Testing a local energy checked on a grid for a Coulomb-plus-quadratic potential on the half-line

(a) A particle on the half-line x > 0, with ψ(0) = 0, has H = −d²/dx² + V with V = x²/4 − 10/x (ħ²/2m = 1). E₀ is its lowest energy. Writing ψ = xf(x) makes f a radial function in 3 dimensions, with ∇²f = f″ + 2f′/x and weight x². Let C be the least value of Hξ/ξ at x = 1/2, 1, 3/2 and 2, where ξ > 0 stands for f and has −ξ′/ξ = x + 2. Prove or refute the claim E₀ ≥ C.
(b) As in (a), with V = x² − 10/x.
(c) As in (a), with V = 9x² − 10/x and −ξ′/ξ = 2x + 2.

Bounds are rounded outwards (lower ones down, upper ones up). Gaps and percentages come from the rounded numbers as printed.

(a) The local energy is x²/4 − 10/x + (3 + 4/x) − (x² + 4x + 4) = −3x²/4 − 4x − 1 − 6/x, with the values
  x = 1/2: −3/16 − 2 − 1 − 12 = −243/16
  x = 1: −3/4 − 4 − 1 − 6 = −47/4
  x = 3/2: −27/16 − 6 − 1 − 4 = −203/16
  x = 2: −3 − 8 − 1 − 3 = −15
so C = −243/16 = −15.1875. But at x = 6 it is −27 − 24 − 1 − 1 = −53, which is lower, so Barta's inequality with ξ does not give C.

The state f = e^(−ax) has ⟨xⁿ⁺¹⟩/⟨xⁿ⟩ = (n + 3)/(2a), and kinetic energy a². So ⟨H⟩ = a² + 3/(4a²) − 10a, which has a minimum near a = 5.01, and a = 5 gives E₀ ≤ 25 + 3/100 − 50 = −2497/100 = −24.97. That is less than C, so the claim is false.

A valid lower bound. For real W(x), integrating ‖f′ + Wf‖² by parts gives H = A†A + U, with A = d/dx + W and U = V + div W − W², where div W = W′ + 2W/x (it is enough to treat f that vanish near x = 0). As A†A ≥ 0, E₀ ≥ inf U, and a number lies under U if the difference can be written with no negative term. With W = bx + a, U = (1/4 − b²)x² − 2abx + 3b − a² + (2a − 10)/x, and inf U is largest near a = 5.00 and b = 0.0150. For W = x/75 + 5,
  div W = 1/25 + 10/x and W² = x²/5625 + 2x/15 + 25
  U = 5621x²/22500 − 2x/15 − 624/25
  U + 12489/500 = 5621x²/22500 − 2x/15 + 9/500 = (20/81)(x − 27/100)² + 589x²/202500 ≥ 0
so E₀ ≥ −12489/500 = −24.978.

So −24.9780 ≤ E₀ ≤ −24.9700, a gap of 0.032% of the kinetic energy (25.1). Numerically (uncertified) E₀ ≈ −24.97006. On the same scale the lower bound misses it by 0.032%, and the upper by 0.00024%. C = −15.1875 lies above the numerical E₀ by 39% of that scale.

(b) The local energy is x² − 10/x + (3 + 4/x) − (x² + 4x + 4) = −4x − 1 − 6/x, with the values
  x = 1/2: −2 − 1 − 12 = −15
  x = 1: −4 − 1 − 6 = −11
  x = 3/2: −6 − 1 − 4 = −11
  x = 2: −8 − 1 − 3 = −12
so C = −15. But at x = 11 it is −44 − 1 − 6/11 = −501/11, which is lower, so Barta's inequality with ξ does not give C.

The state f = e^(−ax) has ⟨xⁿ⁺¹⟩/⟨xⁿ⟩ = (n + 3)/(2a), and kinetic energy a². So ⟨H⟩ = a² + 3/a² − 10a, which has a minimum near a = 5.02, and a = 5 gives E₀ ≤ 25 + 3/25 − 50 = −622/25 = −24.88. That is less than C, so the claim is false.

A valid lower bound. With W = bx + a, U = (1 − b²)x² − 2abx + 3b − a² + (2a − 10)/x, and inf U is largest near a = 5.00 and b = 0.0596. For W = x/20 + 5,
  div W = 3/20 + 10/x and W² = x²/400 + x/2 + 25
  U = 399x²/400 − x/2 − 497/20
  U + 299/12 = 399x²/400 − x/2 + 1/15 = (15/16)(x − 4/15)² + 3x²/50 ≥ 0
so E₀ ≥ −299/12 > −24.917.

So −24.917 ≤ E₀ ≤ −24.880, a gap of 0.15% of the kinetic energy (25.2). Numerically (uncertified) E₀ ≈ −24.8810. On the same scale the lower bound misses it by 0.14%, and the upper by 0.0040%. C = −15 lies above the numerical E₀ by 39% of that scale.

(c) The local energy is 9x² − 10/x + (6 + 4/x) − (4x² + 8x + 4) = 5x² − 8x + 2 − 6/x, with the values
  x = 1/2: 5/4 − 4 + 2 − 12 = −51/4
  x = 1: 5 − 8 + 2 − 6 = −7
  x = 3/2: 45/4 − 12 + 2 − 4 = −11/4
  x = 2: 20 − 16 + 2 − 3 = 3
so C = −51/4 = −12.75. But at x = 1/6 it is 5/36 − 4/3 + 2 − 36 = −1267/36, which is lower, so Barta's inequality with ξ does not give C.

The state f = e^(−ax) has ⟨xⁿ⁺¹⟩/⟨xⁿ⟩ = (n + 3)/(2a), and kinetic energy a². So ⟨H⟩ = a² + 27/a² − 10a, which has a minimum near a = 5.19, and a = 5 gives E₀ ≤ 25 + 27/25 − 50 = −598/25 = −23.92. That is less than C, so the claim is false.

A valid lower bound. With W = bx + a, U = (9 − b²)x² − 2abx + 3b − a² + (2a − 10)/x, and inf U is largest near a = 5.00 and b = 0.509. For W = x/2 + 5,
  div W = 3/2 + 10/x and W² = x²/4 + 5x + 25
  U = 35x²/4 − 5x − 47/2
  U + 339/14 = 35x²/4 − 5x + 5/7 = (35/4)(x − 2/7)² ≥ 0
so E₀ ≥ −339/14 > −24.215.

So −24.215 ≤ E₀ ≤ −23.920, a gap of 1.1% of the kinetic energy (26.9). Numerically (uncertified) E₀ ≈ −23.9863. On the same scale the lower bound misses it by 0.85%, and the upper by 0.25%. C = −12.75 lies above the numerical E₀ by 42% of that scale.